³⁷Ar in the d5/2–s1/2–d3/2 shell model with a surface delta force

³⁷Ar is modelled as ten protons and eleven neutrons outside an inert ¹⁶O core, in the finite basis of the orbits 0d5/2, 1s1/2 and 0d3/2 at ε = 0, 0.9 and 5.1 MeV. They interact only through the surface delta force −4πA δ(Ω₁₂), with all radial integrals set to 1 and A = 1 MeV for pairs of isospin 0 and 0.7 MeV for isospin 1. Bound the ground-state energy E, the lowest of 128 levels.

Bounds are rounded outwards (lower ones down, upper ones up). Gaps come from the printed numbers.

Diagonal elements of the interaction V, in MeV:
d5/2–d5/2, J = 0…5: −2.10, −1.63, −0.48, −0.91, −0.20, −1.43
d5/2–s1/2, J = 2, 3: −0.80, −2.00 (T = 0) and −0.84, 0 (T = 1)
d5/2–d3/2, J = 1…4: −3.60, −1.43, −0.74, −1.43 (T = 0) and 0, −0.24, 0, −0.80 (T = 1)
s1/2–s1/2, J = 0, 1: −0.70, −1.00
s1/2–d3/2, J = 1, 2: −2.00, −1.20 (T = 0) and 0, −0.56 (T = 1)
d3/2–d3/2, J = 0…3: −1.40, −1.20, −0.28, −1.20
Between J = 0 pairs in d5/2, s1/2, d3/2, V ≈ [−2.10, −1.21, −1.71; −1.21, −0.70, −0.99; −1.71, −0.99, −1.40].

Average over all determinants of protons (d5/2)⁶ (s1/2)² (d3/2)², neutrons (d5/2)⁶ (s1/2)² (d3/2)³. Pair counts times means of the unrounded V, isospin 0 then 1, are 21·(−1.2857) + 45·(−0.4200) for d5/2–d5/2, 12·(−1.5000) + 36·(−0.3500) for d5/2–s1/2, 15·(−1.5000) + 45·(−0.3500) for d5/2–d3/2, 3·(−1.0000) + 3·(−0.7000) for s1/2–s1/2, 5·(−1.5000) + 15·(−0.3500) for s1/2–d3/2 and 3.75·(−1.2000) + 6.25·(−0.4667) for d3/2–d3/2. With Σε = 29.1, this centroid gives E ≤ −110.91.

H is the sum over 210 pairs of V + (ε₁ + ε₂)/20, whose lowest eigenvalues, with their (J, T), are at least −5.819 (1, 0), −4.028 (0, 1), −3.363 (3, 0), −3.210 (2, 0) and −3.110 (1, 0). So E ≥ 210·(−5.819) ≥ −1221.99. By Sasaki's bound one pair state holds at most (21 − 1)/2 = 10 pairs, so filling the multiplets gives E ≥ 30·(−5.819) + 30·(−4.028) + 70·(−3.363) + 50·(−3.210) + 30·(−3.110) ≥ −784.62.

Minimizing ⟨H⟩ over two-body density matrices that obey necessary conditions gives a lower bound. Coupled to good angular momentum, the matrix has 63 entries, with ⟨T²⟩ ≥ 3/4. D, Q and G require ⟨O†O⟩ ≥ 0 for O = aa, a†a† and a†a, and T1 and T2 require ⟨O†O + OO†⟩ ≥ 0 for a†a†a† and a†a†a, in blocks labelled by the rank and isospin of O. Where a row's optimum clearly violates a block not yet imposed, one is named.
conditions | blocks, largest size | E ≥ | gap | violated eigenvalue | time
D | 10, 5 | −953.20 | 32296% | G(2, 0): −17 | 20 ms
DQ | 20, 5 | −116.81 | 127% | G(1, 0): −0.18 | 30 ms
DG | 22, 8 | −119.09 | 215% | Q(2, 0): −0.14 | 60 ms
DQG | 32, 8 | −114.39 | 34% | T2(3/2, 1/2): −0.021 | 70 ms
+T1 | 45, 22 | −114.39 | 34% | T2(3/2, 1/2): −0.021 | 0.1 s
+T2 | 60, 66 | −114.26 | 29% | – | 0.7 s
From above, Hartree–Fock (0.2 s) gives −111.94 and diagonalization (128 states, 50 ms) gives −113.51. So −114.26 ≤ E ≤ −113.51 MeV, with the lower bound from the +T2 row, whose own certificate isn't printed. Gaps to that upper bound are shares of 2.60 MeV, the trial state's gain below the centroid.

In the trial state, the DQG certificate's squares make up its gap of 0.88 MeV (G 80%, Q 20%). Of its 12 G blocks, these matter most. Listed, from unrounded values, are the lowest eigenvalue at the DQ optimum, the MeV lost if the block is dropped, its squares' value in the trial state, and the main transitions in its leading square.
block | eigenvalue | loss | value | transitions
(1, 0) | −0.18 | 1.0 | 0.44 | 83% d5/2→d5/2, 11% d3/2→d3/2
(3, 0) | −0.11 | 0.089 | 0.17 | 51% d3/2→d5/2, 43% d5/2→d5/2
(2, 0) | −0.07 | 0.034 | 0.10 | 43% s1/2→d5/2, 35% d3/2→s1/2, 14% d5/2→s1/2

The orbits' occupations (uncertified), and the number of pairs in the fullest J = 0 isotriplet, with I the total spin:
optimum | d5/2 | s1/2 | d3/2 | pairs | ⟨I²⟩
DQ | 11.30 | 3.77 | 5.93 | 3.38 | −11.0
DQG | 11.73 | 3.82 | 5.45 | 3.14 | 0.3
+T1 | 11.73 | 3.82 | 5.45 | 3.14 | 0.3
+T2 | 11.73 | 3.82 | 5.45 | 3.11 | 0.3
Hartree–Fock | 11.97 | 3.91 | 5.12 | 2.99 | 7.1
diagonalization | 11.81 | 3.86 | 5.33 | 3.03 | 3.8
The +T2 optimum is still no state, as an odd number of nucleons has ⟨I²⟩ ≥ 3/4.

With ⟨H⟩ ≤ −113.51 added, the last rung proves that the lowest state has, on average, 11.16 to 11.99 nucleons in d5/2, 3.39 to 4.00 in s1/2 and 5.06 to 6.15 in d3/2.